Searching for the best lower bound from a fixed number of operators: 6 electrons in 4 orbitals of the molecule O=C=C=CO

The molecule C₃H₂O₂ (SMILES O=C=C=CO, with its heavy atoms numbered from the left). Bond lengths in Å: O1–C2 1.17; C2–C3 1.27. We keep 6 electrons in 4 delocalized RHF/6-31G orbitals, named by their main parts, and freeze the other 30. Filled in the mean field: 1 = sp(O1), 2 = p(O1) + π(C2–C3), 3 = p(O1) − π(C2–C3). Empty: 4 = π*(O1–C2–C3).

Let a_p and b_p remove an up and a down electron from orbital p, and E_pq = a_p†a_q + b_p†b_q. Then H = Σ h_pq E_pq + ½ Σ (pq|rs) (E_pq E_rs − δ_qr E_ps) is defined by these rounded integrals, with h_pq = h_qp and (pq|rs) = (qp|rs) = (rs|pq). Any others are set to zero. That can drop small repulsion integrals, apart from their mean field, which we add to h. With that and the rounding, this H is only a model of the active space. Energies are in millihartree.
h11 = −3452, h22 = −2871, h33 = −2101, h44 = −1913, h12 = −11, h13 = 19, h14 = 11, h23 = −436, h24 = −161, h34 = −381
(11|11) = 882, (11|22) = 558, (11|33) = 349, (11|44) = 368, (22|22) = 542, (22|33) = 380, (22|44) = 446, (33|33) = 418, (33|44) = 421, (44|44) = 514
(12|12) = 62, (13|13) = 33, (14|14) = 26, (23|23) = 117, (24|24) = 91, (34|34) = 114
(11|12) = 9, (11|13) = −11, (11|14) = −8, (11|23) = 197, (11|24) = 109, (11|34) = 146, (22|12) = 3, (22|13) = −2, (22|23) = 104, (22|24) = 20, (22|34) = 107, (33|12) = −2, (33|23) = −18, (33|24) = 19, (33|34) = −35, (44|12) = −4, (44|23) = −26, (44|24) = −48, (44|34) = 16
(12|13) = 44, (12|14) = 36, (12|23) = 5, (12|24) = 4, (12|34) = 2, (13|14) = 28, (13|23) = −4, (13|24) = −2, (13|34) = −2, (14|23) = −2, (14|24) = −4, (14|34) = 2, (23|24) = 62, (23|34) = 79, (24|34) = −11

E₀ is the lowest energy of this finite-basis H for 6 electrons with total spin 0. ⟨H⟩ is linear in the moments γ_pq = ⟨E_pq⟩ and Γ(pq|rs) = ⟨E_pq E_rs⟩ − δ_qr γ_ps, the spin-free one- and two-electron reduced density matrices (RDMs). As H is real, we can take the state to be real, with γ_pq = γ_qp and Γ(pq|rs) = Γ(rs|pq) = Γ(qp|sr). Minimizing ⟨H⟩ over all values of the moments that meet a chosen set of necessary conditions is a semidefinite program, and gives a lower bound (the variational 2-RDM method, or bootstrap).

Our operators are the excitations E_pq, the triplet excitations M_pq = √6 b_p†a_q, the singlet pairs S_pq = b_q a_p + b_p a_q, the triplet pairs T_pq = √6 a_q a_p, the hole pairs S† and T†, and c_p = √2 a_p and c†. The square roots only clear fractions. Averaging a state over all directions of its spin leaves γ and Γ unchanged, so we always do so, for trial states too. Then γ and Γ determine the averages of our operators' products. Normal ordering gives
⟨E_pq†E_rs⟩ = δ_pr γ_qs + Γ(qp|rs)
⟨M_pq†M_rs⟩ = 3δ_pr γ_qs − Γ(qp|rs) − 2Γ(qs|rp)
⟨S_pq†S_rs⟩ = Γ(pr|qs) + Γ(ps|qr)
⟨T_pq†T_rs⟩ = Γ(pr|qs) − Γ(ps|qr)
⟨c_p†c_q⟩ = γ_pq
For holes, replace γ_pq by 2δ_pq − γ_pq, and add 2δ_pq w_rs + 2δ_rs w_pq − δ_ps w_rq − δ_rq w_ps to each Γ(pq|rs), where w = δ − γ.

The N-representability conditions that we impose are:
- Sum rules, two for the number of electrons and one for the total spin: Σ γ_pp = 6, Σ_r Γ(pq|rr) = 5γ_pq and Σ_r Γ(pr|rq) = −γ_pq.
- Box bounds: 0 ≤ γ_pp ≤ 2, 0 ≤ Γ(pp|qq) ≤ 4, and any other γ is within ±1 and Γ within ±2.
- ⟨A†A⟩ ≥ 0 for each single operator A above.
- The square O†O has ⟨O†O⟩ ≥ 0 for every real combination O of the operators in a chosen basis, so that their moment matrix ⟨A†B⟩ is positive semidefinite. It has a block for each type of operator, and the constant 1 counts as type E. Complete blocks give the P (S, T), Q (S†, T†) and G (E, M) conditions. With only two holes, Q alone would already be exact.

This H is small enough to diagonalize, so we do that first. To make a trial state, we take the main kets of the exact lowest state, and optimize and round their amplitudes. This trial state, which we don't normalize, gives an upper bound. In its kets, pq creates the singlet pair a_p†b_q† + a_q†b_p†, and pp creates a_p†b_p†.
ψ = 500|11 22 33⟩ − 62|11 22 44⟩ − 30|11 33 44⟩ − 9|11 23 44⟩ − 8|11 24 33⟩ + 5|11 22 34⟩ − 4|22 33 44⟩ − |12 33 44⟩
Its energy is U ≈ −10302.152, and its correlation energy, counted from its first ket, is 20. The orbitals hold 2.00, 1.99, 1.97 and 0.04 electrons. By the gap we mean U minus the lower bound, and by a gain or loss a rise or fall of the lower bound. We also solve with complete blocks beforehand, and use that bound and E₀ to judge our progress and decide when to stop.

We start with the operators that act only within orbitals {3, 4}:
Block E: 1, E33, E34, E43, E44
Block M: M33, M34, M43, M44
Block S: S33, S34, S44
Block S†: S33†, S34†, S44†
Block T: T34
Block T†: T34†
Block c: c3, c4
Block c†: c3†, c4†
The bound is then −15440.

We may add 12 operators, and want the smallest gap. We first choose them greedily. At each step we look for single operators or small groups that would rule out the current minimizer, and shortlist them, mainly by cheap estimates that use ψ. We try each candidate by solving again, and keep the one that raises the bound most per operator. Those that we show or work through are picked afterwards: the winner, and a sample that favours large gains and violations. Choices are made before rounding, and ties or very near ties are broken arbitrarily. Gains, losses and computed bounds follow from the rounded gaps, so a very small gain or loss shows as zero. Moments, matrix entries, weights and other diagnostics are each rounded from unrounded values, so they can disagree in the last digits, or show as zero when small. Numbers are computed in floating point unless they are called proved. Proved bounds are rounded outwards, and the windows between them come from the printed numbers, as do percentages. By the minimizer we mean the optimal moments, taken near their analytic centre if they aren't unique.

In tables, O combines the new operators, and perhaps some already in the basis, so that its square has a negative average at the minimizer.

Steps 1 to 3, showing only what we keep:
step | gap | add | O | ⟨O†O⟩ | in ψ | gain
1 | 5138 | E23 | E23 + E34 | −4.0 | 0.03 | 1701
2 | 3437 | S22† | S22† + S34† | −8.0 | 0.02 | 636
3 | 2801 | E11 | E34 + 0.8 E11 − 0.6 E33 | −3.0 | 0.24 | 491

The dual solution is a certificate: it writes ⟨H⟩ as the bound plus nonnegative terms, such as weighted squares. A term's slack is its value in ψ, so the slacks add up to the gap and show where the bound, or ψ, falls short. In a tight certificate, an operator's square can therefore have a large weight only if the operator nearly annihilates ψ. A certificate's split into squares isn't unique, so squares that we quote in different places can come from different splits.

Step 4. The gap is 2310. We try 49 candidates, and show 8.
(a) The minimizer has Γ(24|44) = 2 (0.00 in ψ; coefficient −96 in ⟨H⟩, counting every term with this moment), γ44 = 0.09, Γ(22|44) = 0.02, Γ(24|42) = −0.01 and Γ(44|44) = 0.09. For O = M24 + M44,
⟨O†O⟩ = [3γ44 − 2Γ(22|44) − Γ(24|42)] + [3γ44 − 3Γ(44|44)] − 6Γ(24|44) = 0.24 + 0.00 − 12.00 = −11.76, against less than 0.1 in ψ.
Adding M24 would constrain Γ(24|44), Γ(24|43), Γ(24|33) and Γ(24|34), whose box-bound terms have slack 272 + 65 + 46 + 43 = 426. It gains 517.
(b) The minimizer has Γ(24|43) = 2 (−0.01 in ψ; coefficient −22 in ⟨H⟩) and Γ(34|43) = −0.08. For O = E24 − E34,
⟨O†O⟩ = [γ44 + Γ(24|42)] + [γ44 + Γ(34|43)] − 2Γ(24|43) = 0.08 + 0.01 − 4.00 = −3.91, against 0.05 in ψ.
Adding E24 would constrain Γ(11|24), Γ(24|44), Γ(24|43), Γ(23|42) and 2 more, whose box-bound terms have slack 306 + 272 + 65 + 50 + 89 = 782. It gains 1107.
(c) The minimizer has Γ(13|14) = −2 (0.00 in ψ; coefficient 56 in ⟨H⟩), γ11 = 2, γ33 = 1.99, Γ(11|11) = 2 and Γ(33|44) = 0.16. For O = S11† + S34†,
⟨O†O⟩ = [4 − 4γ11 + 2Γ(11|11)] + [2 − γ33 − γ44 + Γ(33|44) + Γ(34|43)] + 4Γ(13|14) = 0.00 + 0.00 − 8.00 = −8.00, against less than 0.01 in ψ.
Adding S11† would constrain Γ(12|12), Γ(13|14), Γ(13|13) and Γ(14|14), whose box-bound terms have slack 124 + 112 + 66 + 52 = 354. It gains 354.
Gains from other candidates: E31 → 94; M12 → 76; M21 → 73; S11 → 163; S23† → 79.
We keep E24, which moves an electron from π*(O1–C2–C3) to p(O1) + π(C2–C3). Since E24 puts an electron into the nearly full p(O1) + π(C2–C3), it nearly annihilates ψ, and its square averages to only 0.0087 there. The new certificate has E24 in the square of E24 + 0.98 E11 + 0.27 E23 − 2.17 + …, with weight 128, and its cross terms with E24 supply 68 of the coefficient 124 of Γ(23|42) in ⟨H⟩.

Step 5. The gap is 1203. We try 45 candidates, and show 13.
Terms with most slack, taking at most one from each block: 88(2 + Γ(12|13)) has 176; 72(2 + Γ(12|14)) has 144.
(a) The minimizer has Γ(12|32) = −2 (0.00 in ψ; coefficient 10 in ⟨H⟩). For A = S13† and B = S22†,
⟨A†A⟩ = 2 − γ11 − γ33 + Γ(11|33) + Γ(13|31) = 0
⟨A†B⟩ = 2Γ(12|32) = −4, ⟨B†B⟩ = 4 − 4γ22 + 2Γ(22|22) = 0.63
So O = A + 0.9B has ⟨O†O⟩ = −6.7, against 0.01 in ψ.
Adding S13† would constrain Γ(12|32), Γ(13|34), Γ(14|34) and Γ(14|33), whose box-bound terms have slack 20 + 15 + 8 + 7 = 50. It gains 35.
(b) The minimizer has Γ(13|13) = −2 (0.00 in ψ; coefficient 33 in ⟨H⟩), γ11 = 2, γ33 = 1.96, Γ(11|11) = 2 and Γ(33|33) = 1.92. For O = S11† + S33†,
⟨O†O⟩ = [4 − 4γ11 + 2Γ(11|11)] + [4 − 4γ33 + 2Γ(33|33)] + 4Γ(13|13) = 0.00 + 0.00 − 8.00 = −8.00, against 0.07 in ψ.
Adding S11† would constrain Γ(12|12), Γ(13|14), Γ(13|13) and Γ(14|14), whose box-bound terms have slack 124 + 112 + 66 + 52 = 354. It gains 354.
(c) The minimizer has Γ(13|32) = 2 (0.00 in ψ; coefficient −8 in ⟨H⟩) and Γ(12|33) = 2 (0.00 in ψ; coefficient −4 in ⟨H⟩). For A = M12 and B = M33,
⟨A†A⟩ = 3γ22 − 2Γ(11|22) − Γ(12|21) = 0
⟨A†B⟩ = −Γ(12|33) − 2Γ(13|32) = −6, ⟨B†B⟩ = 3γ33 − 3Γ(33|33) = 0.13
So O = A + B has ⟨O†O⟩ = −12, against less than 0.1 in ψ.
Adding M12 would constrain Γ(12|44), Γ(12|33), Γ(13|32), Γ(14|42) and 4 more, whose box-bound terms have slack 24 + 16 + 12 + 12 + 32 = 96. It gains 76.
Gains from other candidates: E13, E14 and E31 → 421; E21 → 143; M21 → 72; S11 → 166; S13 → 8; S11†, S14† and S24† → 632; T13† → 15; T14† → 10; T23† → 26; T24† → 108.
We keep S11†, which puts a singlet pair into sp(O1). Since S11† puts an electron into the nearly full sp(O1), it nearly annihilates ψ, and its square averages to only 0.0003 there. The new certificate has S11† in the square of S11† + 0.08 S22† + 0.07 S34† + 0.04 S33† + …, with weight 198, and its cross terms with S11† supply all of the coefficient 62 of Γ(12|12) in ⟨H⟩.

Step 6. The gap is 849. We try 44 candidates, and show 8.
Terms with most slack: 88(2 + Γ(12|13)) has 176; 72(2 + Γ(12|14)) has 144.
The off-diagonal moments that lower the minimizer's energy most, relative to ψ, are γ23 = 0.54 (0.01 in ψ; coefficient −872 in ⟨H⟩), Γ(12|13) = −2 (0.00 in ψ; coefficient 88 in ⟨H⟩), Γ(12|31) = −2 (−0.01 in ψ; coefficient 88 in ⟨H⟩) and Γ(11|24) = −0.78 (−0.06 in ψ; coefficient 218 in ⟨H⟩).
The minimizer has Γ(14|43) = 2 (0.00 in ψ; coefficient 4 in ⟨H⟩), Γ(13|44) = −2 (0.00 in ψ; coefficient 0 in ⟨H⟩), Γ(11|44) = 0.72, Γ(14|41) = −0.36, Γ(33|44) = 0.67 and Γ(34|43) = −0.27. For O = T14 + T34,
⟨O†O⟩ = [Γ(11|44) − Γ(14|41)] + [Γ(33|44) − Γ(34|43)] + 2[Γ(13|44) − Γ(14|43)] = 1.08 + 0.94 − 8.00 = −5.98, against 0.14 in ψ.
Adding T14 would constrain Γ(13|44) and Γ(14|43), whose box-bound terms have slack 13 + 5 = 18. It gains 7. The new minimizer satisfies this square mainly by moving Γ(14|43) from 2 to −0.98.
Other candidates:
add | O | ⟨O†O⟩ | in ψ | gain
E12 | E12 + 0.7 E11 − 0.7 E33 | −5.6 | 0.03 | 156
E21 | E21 + 0.7 E23 + 0.7 E24 | −7.0 | 0.02 | 143
E32 | E32 + E34 | −1.2 | 0.06 | 126
M12 | M12 + M33 | −12 | <0.1 | 76
S23† | S11† + S23† | −8.0 | <0.01 | 311
S24† | S11† + S24† | −8.0 | <0.01 | 174
T24† | T24† + T34† | −2.9 | 0 | 108
We keep S23†, which puts a singlet pair into p(O1) + π(C2–C3) and p(O1) − π(C2–C3). To see why S23† and S44† go together, note that S23†|11 23 44⟩ = −S44†|11 22 33⟩. These kets have amplitudes −9 and 500 in ψ, so they cancel in S23† − 0.018 S44†. Its square averages to 0 in ψ, against 0.0013 for S23† alone. The new certificate has S23† in the square of S23† − 0.56 S33† + 0.29 S34† + 0.19 S11† − 0.04 S44† + …, with weight 117, and its cross terms with S23† supply all of the coefficient 88 of Γ(12|13) in ⟨H⟩.

Step 7. The gap is 538. We try 44 candidates, and show 8.
Terms with most slack: 72(2 + Γ(12|14)) has 144; 22(2 − Γ(11|13)) has 44.
Off the diagonal, the energy is lowered most by Γ(12|14) = −2 (0.00 in ψ; coefficient 72 in ⟨H⟩), γ23 = 0.17 (0.01 in ψ; coefficient −872 in ⟨H⟩) and Γ(12|31) = −0.62 (−0.01 in ψ; coefficient 88 in ⟨H⟩).
The minimizer has γ13 = −0.67 (0.00 in ψ; coefficient 38 in ⟨H⟩), γ11 = 2.00 and γ33 = 1.86. For O = c1† − 0.9 c3†,
⟨O†O⟩ = [2 − γ11] + 0.81[2 − γ33] + 1.8γ13 = 0.00 + 0.11 − 1.21 = −1.10, against 0.03 in ψ.
Adding c1† gains 22.
Other candidates:
add | O | ⟨O†O⟩ | in ψ | gain
E12 | E12 + 0.7 E23 + 0.7 E34 | −5.5 | 0.02 | 154
E14 | E14 − E23 | −3.9 | 0.01 | 85
E41 | E24 − E41 − 0.9 E34 | −5.7 | 2.0 | 76
M11, M14, M21 | M11 + M14 − 0.9 M21 | −37 | <0.1 | 305
M12 | M12 + M33 | −12 | <0.1 | 75
S12 | S34 − 0.8 S12 | −5.1 | 1.3 | 38
S24† | S11† + S24† | −8.0 | <0.01 | 147
We keep E12, which moves an electron from p(O1) + π(C2–C3) to sp(O1).

Step 8. The gap is 384. We try 41 candidates, and show 8.
Off the diagonal, the energy is lowered most by γ23 = 0.18 (0.01 in ψ; coefficient −872 in ⟨H⟩), Γ(12|14) = −2 (0.00 in ψ; coefficient 72 in ⟨H⟩), Γ(12|31) = −0.66 (−0.01 in ψ; coefficient 88 in ⟨H⟩) and Γ(11|13) = 2 (0.00 in ψ; coefficient −22 in ⟨H⟩).
The minimizer has Γ(24|44) = 0.16 (0.00 in ψ; coefficient −96 in ⟨H⟩), Γ(22|44) = 0.33 (0.06 in ψ), Γ(44|44) = 0.19 (0.04 in ψ), γ44 = 0.23 and Γ(24|42) = −0.12. For O = M24 + M44,
⟨O†O⟩ = [3γ44 − 2Γ(22|44) − Γ(24|42)] + [3γ44 − 3Γ(44|44)] − 6Γ(24|44) = 0.15 + 0.12 − 0.96 = −0.69, against 0.012 in ψ.
Adding M24 gains 13.
Other candidates:
add | O | ⟨O†O⟩ | in ψ | gain
E31 | E31 − 0.7 E24 + 0.7 E44 | −5.4 | 0.07 | 94
E41 | E24 − E41 − 0.9 E34 | −5.8 | 2.0 | 209
M11, M13, M14 | M11 + 0.7 M13 + 0.7 M14 | −22 | <0.1 | 147
M13 | M13 + M34 | −12 | 0.1 | 24
M31 | M31 + 0.7 M43 | −5.4 | 3.0 | 9
S12† | S12† − S34† | −8.0 | <0.01 | 59
T14 | T34 + 0.9 T14 | −6.4 | 0.12 | 8
We keep E41, which moves an electron from sp(O1) to π*(O1–C2–C3).

Steps 9 to 12, showing only what we keep:
step | gap | add | O | ⟨O†O⟩ | in ψ | gain
9 | 174.8 | E31 | E31 − 0.8 E24 + 0.7 E44 | −5.8 | 0.07 | 94.2
10 | 80.6 | E13 | E13 − E24 | −3.8 | 0.01 | 39.5
11 | 41.1 | E14 | E14 − E23 | −3.9 | 0.01 | 28.1
12 | 12.99 | S24† | S11† + S24† | −0.70 | <0.001 | 10.94

With 12 operators added, the bound is −10304.200 and the gap is 2.048.

Later choices can make earlier ones redundant, so we next try swaps. We take out each of the added operators in turn, try up to 20 likely others in its place, and list the best of them. For up to seven rounds we make the best swap, unless it gains very little. After the first round, a table may show only the best swap and a random sample of the others.

Swap 1. The gap is 2.048.
Terms with most slack: the square of E11 + 0.72 E24 + 0.55 E34 − 1.82 + … with weight 210 has 1.0; the square of S22† + 0.51 S23† + 0.32 S11† + 0.27 S24† + … with weight 189 has 0.28.
take out | gap without it | put in | gap then
E11 | 137.7 | E22 | 2.048
E12 | 129.7 | E21 | 40.3
E13 | 31.1 | E21 | 11.31
E14 | 27.17 | E32 | 8.43
E23 | 330 | E32 | 22.34
E24 | 276.5 | T23† | 52.4
E31 | 27.86 | S12† | 1.275
E41 | 25.71 | S12† | 1.353
S11† | 135.0 | E21 | 3.01
S22† | 784 | E32 | 302
S23† | 18.93 | E32 | 7.87
S24† | 12.99 | E21 | 4.81
Without E31, the minimizer has Γ(13|23) = 2 (0.00 in ψ; coefficient −8 in ⟨H⟩). For A = S12† and B = S33†,
⟨A†A⟩ = 2 − γ11 − γ22 + Γ(11|22) + Γ(12|21) = 0
⟨A†B⟩ = 2Γ(13|23) = 4, ⟨B†B⟩ = 4 − 4γ33 + 2Γ(33|33) = 0.06
So O = A − B has ⟨O†O⟩ = −7.9, against 0.06 in ψ.
We swap E31 for S12†.

Swap 2. The gap is 1.275.
Slack in each block or other part of the certificate, leaving out any that rounds to zero: E 0.98, M 0.02, S† 0.28.
take out | gap without it | put in | gap then
E11 | 9.21 | E22 | 1.275
E13 | 82.5 | E31 | 17.25
E41 | 1.530 | E42 | 0.709
S22† | 784 | E32 | 302
S23† | 194.9 | E21 | 18.06
Without E41, the minimizer has Γ(12|43) = 0.007 (0.000 in ψ; coefficient 4 in ⟨H⟩) and Γ(12|24) = 0.024 (0.000 in ψ; coefficient 8 in ⟨H⟩). For A = E12, B = E24, C = E34 and D = E42,
⟨A†A⟩ = γ22 + Γ(12|21) = 0.0018
⟨A†B⟩ = Γ(12|42) = −0.0002, ⟨B†B⟩ = γ44 + Γ(24|42) = 0.0128
⟨A†C⟩ = Γ(12|43) = 0.0067, ⟨B†C⟩ = Γ(24|43) = −0.0089, ⟨C†C⟩ = γ44 + Γ(34|43) = 0.031
⟨A†D⟩ = Γ(12|24) = 0.024, ⟨B†D⟩ = Γ(24|24) = −0.142, ⟨C†D⟩ = Γ(24|34) = 0.030, ⟨D†D⟩ = γ22 + Γ(24|42) = 1.96
So O = A − 0.9B − 0.4C − 0.07D has ⟨O†O⟩ = −0.0042, against 0.0038 in ψ.
We swap E41 for E42.

Swap 3. The gap is 0.709.
Slack by part: E 0.51, S† 0.20.
take out | gap without it | put in | gap then
E11 | 4.11 | E22 | 0.709
E23 | 296.1 | S13† | 0.339
E24 | 85.6 | S14† | 2.222
E42 | 1.530 | S13† | 0.852
S11† | 674 | E21 | 230.2
Without E23, the minimizer has Γ(12|32) = −2 (0.00 in ψ; coefficient 10 in ⟨H⟩), γ11 = 2.00, γ22 = 1.60, γ33 = 1.50, Γ(11|33) = 3.00, Γ(13|31) = −1.50 and Γ(22|22) = 1.21. For O = S13† + S22†,
⟨O†O⟩ = [2 − γ11 − γ33 + Γ(11|33) + Γ(13|31)] + [4 − 4γ22 + 2Γ(22|22)] + 4Γ(12|32) = 0.00 + 0.02 − 8.00 = −7.98, against 0.01 in ψ.
We swap E23 for S13†.

Swap 4. The gap is 0.339.
Slack by part: E 0.228, S† 0.111.
take out | gap without it | put in | gap then
E13 | 97.0 | E32 | 16.68
E42 | 1.088 | S14† | 0.136
S13† | 296.1 | E23 | 0.709
S22† | 649 | S22 | 372
S23† | 682 | E32 | 181.3
S24† | 468 | E23 | 144.8
Without E42, the minimizer has Γ(11|24) = −0.0615 (−0.0583 in ψ; coefficient 218 in ⟨H⟩) and Γ(12|41) = 0.0278 (0.0291 in ψ; coefficient 72 in ⟨H⟩). For A = S12† and B = S14†,
⟨A†A⟩ = 2 − γ11 − γ22 + Γ(11|22) + Γ(12|21) = 0.000
⟨A†B⟩ = −γ24 + Γ(11|24) + Γ(12|41) = −0.0053, ⟨B†B⟩ = 2 − γ11 − γ44 + Γ(11|44) + Γ(14|41) = 0
So O = A + B has ⟨O†O⟩ = −0.011, against less than 0.0001 in ψ.
We swap E42 for S14†.

Swap 5. The gap is 0.136.
Terms with most slack: the square of S11† + 0.4 S13† + 0.17 S12† − 0.11 S14† + … with weight 305 has 0.053; the square of E12 − 0.73 E13 − 0.61 E14 + 0.5 + … with weight 130 has 0.046.
take out | gap without it | put in | gap then
E11 | 0.249 | E21 | 0.090
S11† | 674 | E21 | 230.1
S14† | 1.088 | E42 | 0.339
S22† | 811 | S22 | 373
S24† | 470 | E23 | 147.0
Without E11, the minimizer has Γ(12|34) = −0.011 (0.000 in ψ; coefficient 4 in ⟨H⟩). For A = E34, B = E21 and C = E43,
⟨A†A⟩ = γ44 + Γ(34|43) = 0.031
⟨A†B⟩ = Γ(12|34) = −0.0112, ⟨B†B⟩ = γ11 + Γ(12|21) = 0.008
⟨A†C⟩ = Γ(34|34) = −0.241, ⟨B†C⟩ = Γ(12|43) = 0.001, ⟨C†C⟩ = γ33 + Γ(34|43) = 1.96
So O = A + 0.7B + 0.1C has ⟨O†O⟩ = −0.0092, against 0.0062 in ψ.
We swap E11 for E21.

Swap 6. The gap is 0.090.
take out | gap without it | put in | gap then
E12 | 86.0 | E32 | 2.044
E13 | 350 | E23 | 1.108
E24 | 174.3 | T24† | 0.067
S11† | 231.3 | E31 | 54.0
S12† | 402 | E32 | 53.0
Without E24, the minimizer has γ44 = 1.08 (0.04 in ψ) and Γ(24|43) = −0.96 (−0.01 in ψ; coefficient −22 in ⟨H⟩). For A = T24† and B = T34†,
⟨A†A⟩ = 6 − 3γ22 − 3γ44 + Γ(22|44) − Γ(24|42) = 0
⟨A†B⟩ = −3γ23 + Γ(23|44) − Γ(24|43) = 2.00, ⟨B†B⟩ = 6 − 3γ33 − 3γ44 + Γ(33|44) − Γ(34|43) = 0
So O = A − B has ⟨O†O⟩ = −4.0, against 0 in ψ.
We swap E24 for T24†.

Swap 7. The gap is 0.067.
Terms with most slack: the square of E14 − 0.89 E12 − 0.69 E13 + 0.11 E21 + … with weight 115 has 0.026; the square of S11† − 0.84 S23† + 0.67 S13† − 0.28 S22† + … with weight 164 has 0.016.
take out | gap without it | put in | gap then
E13 | 291.9 | T23† | 0.043
E14 | 824 | T23† | 0.059
S14† | 593 | E24 | 5.83
S22† | 1139 | E24 | 688
S24† | 604 | S24 | 62.3
Without E13, the minimizer has Γ(23|42) = −2.00 (−0.02 in ψ; coefficient 124 in ⟨H⟩) and Γ(22|34) = 2 (0.03 in ψ; coefficient 214 in ⟨H⟩). For A = T23† and B = T24†,
⟨A†A⟩ = 6 − 3γ22 − 3γ33 + Γ(22|33) − Γ(23|32) = 0
⟨A†B⟩ = −3γ34 + Γ(22|34) − Γ(23|42) = 4.00, ⟨B†B⟩ = 6 − 3γ22 − 3γ44 + Γ(22|44) − Γ(24|42) = 0
So O = A − B has ⟨O†O⟩ = −8.0, against 0 in ψ.
We swap E13 for T23†.

A greedy search favours the blocks that it has already opened. So for each block that lacks more than 4 operators at the start, we also try filling it first, and using the others only once it stops gaining. In both stages we undo any last steps that gain little per operator. These are the operators picked, with the gap after each:
Block E first: E23 → 3437; E42 → 2912; E11 → 2029; E24 → 1456; E32 → 1086; E21 → 899; E13 → 626; E14 → 389; E31 → 193.1; E12 → 64.3; E41 → 13.77; S22† → 6.29.
Block M first: M23 → 4126; M24 → 3004; M11 → 2437; M32 → 1799; M12, M13, M14 and M21 → 441; M42 → 241.9; M31 → 67.0; M41 → 16.13; T24† → 5.37.
Block S first: S24 → 4271; S22 → 3609; S23 → 3130; S11 → 2606; S12 → 2491; S14 → 2418; S13 → 2322; E23 → 1120; E11 → 722; E24 → 520; E32 → 344; E21 → 256.8.
Block S† first: S24† → 4426; S22† → 3441; S23† → 2631; S11† → 1958; S12† → 1792; S14† → 1652; S13† → 1579; E32 → 389; E11 → 88.1; E12 → 28.43; E13 → 3.04; T23† → 0.276.
Block T first: T23 and T24 → 4888; E23 → 3230; S22† → 2591; S24† → 2149; S23† → 1477; S11† → 805; E24 → 519; S12† → 353; S13† → 176.7; S14† → 87.0; E21 → 4.42.
Block T† first: T23† and T24† → 4776; E23 → 3114; S22† → 2471; E11 → 1904; E24 → 1077; S11† → 723; S23† → 528; E21 → 374; E14 → 171.2; E31 → 80.4; E42 → 37.1.
We also try a beam search, with a tighter shortlist. It extends each basis by only its most promising candidates, and keeps the best four such bases of each size, counting those with equal gaps as one. It picks these, with the gap after each: E23 → 3437; S22† → 2801; E11 → 2310; E24 → 1203; S11† → 849; S23† → 538; E12 → 384; E41 → 174.8; E13 → 89.8; E14 → 39.8; S12† → 13.88; S24† → 1.275.

We can also work downwards, by completing blocks and then repeatedly dropping the new operators that the certificate needs least, until few enough are left:
blocks completed | new operators | gap with them all | left after pruning | gap
all | 52 | 0.011 | M12, M13, M14, M21, M24, M32, M41, M42, S12†, S13†, S23†, S24† | 344

The best choice that we kept is E12, E14, E21, S11†, S12†, S13†, S14†, S22†, S23†, S24†, T23† and T24†, with a gap of 0.043 against the greedy 2.048. It has 6 operators in common with the greedy choice.

Completing every block, which gives all of P, Q and G, would leave a gap of 0.011. Adding the T1 and T2 conditions as well, ⟨O†O + OO†⟩ ≥ 0 for every cubic O, would leave 0.011.

The sum-of-squares certificate for the conditions that we chose, rounded to rational numbers and verified in exact arithmetic, proves E₀ ≥ −10302.195. These are some of its main squares:
weight | operator | slack
570 | S23† + 0.13 S24† + 0.13 S34† + 0.13 S22† + … | 0.003
404 | S11† + 0.08 S22† + 0.03 S34† + … | 0.002
343 | S24† + 0.11 S33† + 0.07 S22† − 0.03 S14† + … | 0.0001
329 | S22† + 0.07 S33† + 0.07 S44† + 0.06 S34† + … | 0.001
293 | E12 − 0.49 E14 − 0.14 E21 + 0.08 + … | 0.010
14 | E34 + 0.29 E21 − 0.24 E14 + 0.12 E43 + … | 0.018
Note that S22†|11 33 44⟩ = S44†|11 22 33⟩. These kets have amplitudes −30 and 500 in ψ, so they cancel in S22† + 0.06 S44†. Its square averages to 0 in ψ, against 0.014 for S22† alone.

With the trial state, we have proved −10302.195 ≤ E₀ ≤ −10302.151, a window of 0.044, or 0.22% of ψ's correlation energy. Our earlier diagonalization gave E₀ ≈ −10302.163, so the lower bound is off by 0.032 and the upper by 0.012.